Slowest relaxation of a stirred mixture of 3 species

N particles react by
2A ⇌ A + B, k = 2 forward, 2 back
2A ⇌ B + C, k = 1 forward, 1 back
A + B ⇌ A + C, k = 1 forward, 1 back
A + B ⇌ 2B, k = 1 forward, 1 back
2B ⇌ B + C, k = 1 forward, 1 back
2B ⇌ 2C, k = 2 forward, 2 back
at rates k·nn′/N, or k·n(n − 1)/N for like reactants. Bound the master equation's least nonzero decay rate Δ, over all compositions, as N → ∞.

All bounds are rounded outwards (lower ones down, upper ones up). The percentage width comes from the printed bounds.

Write dp/dt = −Hp/N. Detailed balance holds at A:B:C = 1:1:1, so H is similar to a sum of positive terms hᵢⱼ, one for each pair of particles. Two particles: H = [[6,−2,0,0,−1,0], [−4,4,−1,−2,0,0], [0,−1,1,0,0,0], [0,−1,0,8,−1,−4], [−2,0,0,−2,2,0], [0,0,0,−4,0,4]] on AA,AB,AC,BB,BC,CC. So a pair term has norm at most 10.984.

Upper bounds. The fractions obey a′ = −4a² + ab + b² + 2bc, b′ = 3a² − 2ab + ac − 6b² + 4c², c′ = a² + ab − ac + 5b² − 2bc − 4c². Near an equilibrium, linear observables are eigenfunctions up to an error of order 1/√N, so each nonzero eigenvalue x of the linearized dynamics is at least Δ. Its matrix is minus the Jacobian. For example, by composition A:B:C,
1:1:1 has [[7,−5,−2], [−5,14,−9], [−2,−9,11]]/3, x(3x² − 32x + 73) = 0, so Δ ≤ (16 − √37)/3 ≤ 3.3058.

Lower bounds. H² sums products of pair terms that coincide (≥ 0), share one particle (T) or are disjoint (R ≥ 0). If T + tR ≥ κH for n particles and some fixed t, averaging over the n-subsets of N particles gives T + tR(n − 3)/(N − 3) ≥ κH(N − 2)/(n − 2). For large N the left side is at most H², so Δ ≥ κ/(n − 2). For n = 3, κ is the least generalized eigenvalue away from the zero mode. On the class of connected states on which H acts:
AAA,AAB,AAC,ABB,ABC,ACC,BBB,BBC,BCC,CCC: H = [[18,−4,0,0,−1,0,0,0,0,0], [−12,14,−2,−6,0,0,0,−2,0,0], [0,−2,8,0,−2,0,0,0,−2,0], [0,−6,0,16,−2,−4,−6,0,0,0], [−6,0,−4,−4,7,−2,0,−2,0,0], [0,0,0,−4,−1,6,0,0,0,0], [0,0,0,−2,0,0,24,−2,−4,0], [0,−2,0,0,−1,0,−6,12,−2,−12], [0,0,−2,0,0,0,−12,−2,8,0], [0,0,0,0,0,0,0,−4,0,12]], T = [[240,−88,8,22,−17,2,0,10,0,0], [−264,188,−34,−116,22,16,30,−36,8,24], [24,−34,30,18,−10,0,24,6,−16,0], [66,−116,18,190,−27,−36,−168,16,16,0], [−102,44,−20,−54,38,−8,30,−14,0,0], [6,16,0,−36,−4,18,24,0,0,0], [0,10,8,−56,5,8,396,−44,−76,24], [30,−36,6,16,−7,0,−132,114,−4,−144], [0,8,−16,16,0,0,−228,−4,72,0], [0,8,0,0,0,0,24,−48,0,96]], κ = 0.9857
So Δ ≥ 0.985.

Lower bounds on Δ as n grows. Knabe's version uses only the n-particle gap ε and the pair term's norm, and the other columns are κ/(n − 2):
n | largest matrix | gap ε of H ≥ | Knabe (ε − 10.984)/(n − 2) | t = 0 | t = 1 | t = 100 | seconds
3 | 10 | 3.534 | none | 0.985 | 0.985 | 0.985 | 0.02
4 | 15 | 6.756 | none | 1.70 | 2.09 | 3.251 | 0.02
5 | 21 | 10.35 | none | 1.80 | 2.38 | 3.283 | 0.02
7 | 36 | 17.65 | 1.3332 | 1.87 | 2.69 | 3.295 | 0.03
10 | 66 | 27.94 | 2.1195 | 1.90 | 2.90 | 3.3000 | 0.04
15 | 136 | 44.64 | 2.58 | 1.92 | 3.05 | 3.3024 | 0.09
25 | 351 | 77.79 | 2.90 | 1.93 | 3.16 | 3.3039 | 0.8

So 3.3039 ≤ Δ ≤ 3.3058, a width of 0.057% of the upper bound. A worst state (uncertified) at n = 25, t = 100 has mean composition 35:32:33%, against 33:33:33% (100% in all before rounding) for the best equilibrium above.